Contact forces on a line: energy bounds for AABB and AAABB with masses 1 : 6

Particles on a continuous line, at zero total momentum, have H = Σpᵢ²/2mᵢ − Σgᵢⱼ δ(xᵢ − xⱼ), with ħ = 1, masses m_A = 1 and m_B = 6, and couplings g_AA = 0, g_AB = 2 and g_BB = 1. Like particles are bosons. Bound the bottom E of the spectrum of AABB and AAABB, and test its stability.

Bounds given as decimals are rounded outwards (lower ones down, upper ones up), and decimal values of ε down. Percentages come from the printed numbers.

Pairs. If the kinetic energy is shared out as Σaᵢⱼpᵢⱼ², with pᵢⱼ conjugate to xᵢ − xⱼ, each attractive pair contributes at least −g²/4a. With μ the reduced mass, the naive a = 1/[2μ(N − 1)], for N particles, drops the pairs' overall motion, and Hall and Post's a = (mᵢ + mⱼ)/(2μΣm) does not. Their optimized version also mixes spectators' momenta into each pᵢⱼ (particles are numbered alphabetically). Percentages are gaps to the best upper bound, relative to its size.
For AABB, the attractive pairs AB and BB get a = (7/36, 1/18) and E ≥ 4 × (−36/7) − 9/2 = −351/14 (102%), or a = (7/24, 1/7) and E ≥ 4 × (−24/7) − 7/4 = −433/28 (24%). With p₁₃ = (p₁ − p₃)/2 − (13/36)p₂ − (7/24)p₄ and p₃₄ = (p₃ − p₄)/2, the shares can be a = (0.3368, 0.1081), rounded down, and E ≥ −14.19 (14%).
For AAABB, the attractive pairs AB and BB get a = (7/48, 1/24) and E ≥ 6 × (−48/7) − 6 = −330/7 (159%), or a = (49/180, 2/15) and E ≥ 6 × (−180/49) − 15/8 ≥ −23.92 (32%). With p₁₄ = (p₁ − p₄)/2 − (103/276)(p₂ + p₃) − (29/92)p₅ and p₄₅ = (p₄ − p₅)/2, the shares can be a = (0.32775, 0.099520), rounded down, and E ≥ −20.82 (15%).

Orderings. Cut space into the orderings of the particles, and split each contact's g into shares y and y′ for the two orderings that meet there. In one ordering, give the particles numbers u that step up by y from left to right. Completing the squares |∂ᵢΨ + 2mᵢuᵢΨ|², with Σmu shifted to 0, absorbs those shares and leaves the energy ε = −2[Σmu² − (Σmu)²/Σm], so E ≥ min ε. One choice is y = g/2. Another is Barta's, 2mᵢuᵢ = −∂ᵢ ln ψ for ψ = exp(−Σκᵢⱼ|xᵢ − xⱼ|) with κ = μg, and then ε is ψ's local energy. Mirror images are counted together.
For AABB, κ = 0 (AA), 12/7 (AB) and 3 (BB).
ordering | ε for y = g/2 | 2mu from ψ | its ε
AABB | −48/7 | −24/7, −24/7, 3/7, 45/7 | −213/14
ABAB | −220/7 | −24/7, −3, 0, 45/7 | −141/14
ABBA | −31/4 | −24/7, −3, 3, 24/7 | −1299/98
BAAB | −24 | −45/7, 0, 0, 45/7 | −675/98
Halving is limited by ABAB, where u = (0, 1, 2, 3) and E ≥ −2[64 − 26²/14] = −220/7 (153%). Barta's choice is limited by AABB, and gives E ≥ −213/14 (22%).
For AAABB, κ = 0 (AA), 12/7 (AB) and 3 (BB).
ordering | ε for y = g/2 | 2mu from ψ | its ε
AAABB | −9 | −24/7, −24/7, −24/7, 15/7, 57/7 | −2307/98
AABAB | −568/15 | −24/7, −24/7, −9/7, 0, 57/7 | −1707/98
AABBA | −32/3 | −24/7, −24/7, −9/7, 33/7, 24/7 | −1923/98
ABAAB | −472/15 | −24/7, −33/7, 0, 0, 57/7 | −1299/98
ABABA | −40 | −24/7, −33/7, 0, 33/7, 24/7 | −1515/98
BAAAB | −24 | −57/7, 0, 0, 0, 57/7 | −1083/98
Halving is limited by ABABA, where u = (0, 1, 2, 3, 4) and E ≥ −2[80 − 30²/15] = −40 (120%). Barta's choice is limited by AAABB, and gives E ≥ −2307/98 (30%).

Best shares. Maximizing min ε, with y + y′ ≥ g at each contact, is a convex problem, whose solution is rounded here. The last column compares its multipliers with the orderings' probabilities in the best one-term trial state, each rounded so that they add up to 1. For AABB:
ordering | y | ε | probability
AABB | 0, 1.544, 0.5 | −12.54 | 0.354 / 0.320
ABAB | 1.277, 0.456, 0.589 | −12.54 | 0.272 / 0.298
ABBA | 1.411, 0.5, 1.411 | −12.54 | 0.322 / 0.311
BAAB | 0.723, 0, 0.723 | −12.55 | 0.052 / 0.071
So E ≥ −12.55, and with six decimals in y, E ≥ −12.54 (0.88%, 0.06 s).
For AAABB:
ordering | y | ε | probability
AAABB | 0, 0, 1.621, 0.5 | −18.31 | 0.166 / 0.141
AABAB | 0, 1.354, 0.379, 0.646 | −18.29 | 0.157 / 0.156
AABBA | 0, 1.491, 0.5, 1.354 | −18.30 | 0.421 / 0.410
ABAAB | 1.127, 0.646, 0, 0.772 | −18.31 | 0.098 / 0.117
ABABA | 1.228, 0.509, 0.509, 1.228 | −18.29 | 0.142 / 0.154
BAAAB | 0.873, 0, 0, 0.873 | −18.30 | 0.016 / 0.022
So E ≥ −18.31, and with six decimals in y, E ≥ −18.30 (0.72%, 0.03 s).

Upper bounds. The state exp(−Σ c × gap between neighbours) is continuous if each rate c depends only on the two groups that the gap separates, and an ordering then has weight Π1/c, as does its mirror image.
For AABB, ψ has c = 24/7 (A|ABB), 45/7 (B|AAB), 48/7 (AA|BB) and 45/7 (AB|AB), and the weighted mean of its ε gives E ≤ −12.28. Rates (3.3, 6.9, 6.5, 7) give −12.39, and a sum of six such terms gives −12.43 (1 s).
For AAABB, ψ has c = 24/7 (A|AABB), 57/7 (B|AAAB), 48/7 (AA|ABB), 57/7 (AB|AAB) and 72/7 (BB|AAA), and the weighted mean of its ε gives E ≤ −17.98. Rates (3.3, 8.7, 6.6, 8.8, 9.7) give −18.12, and a sum of six such terms gives −18.17 (1.3 s).

Result. The same method bounds the fragments, whose energies are the break-up thresholds. For AABB, −12.54 ≤ E ≤ −12.43. The thresholds obey E(ABB) ≥ −6.92, E(AAB) ≥ −3.45, E(AB) + E(AB) ≥ −3.43 and E(BB) + E(AA) ≥ −1.50, so AABB is stable by at least 5.5. For AAABB, −18.30 ≤ E ≤ −18.17. The thresholds obey E(AABB) ≥ −12.54, E(ABB) + E(AA) ≥ −6.92, E(AAAB) ≥ −5.20 and E(AAB) + E(AB) ≥ −5.17, and the rest are no lower than the last, so AAABB is stable by at least 5.6.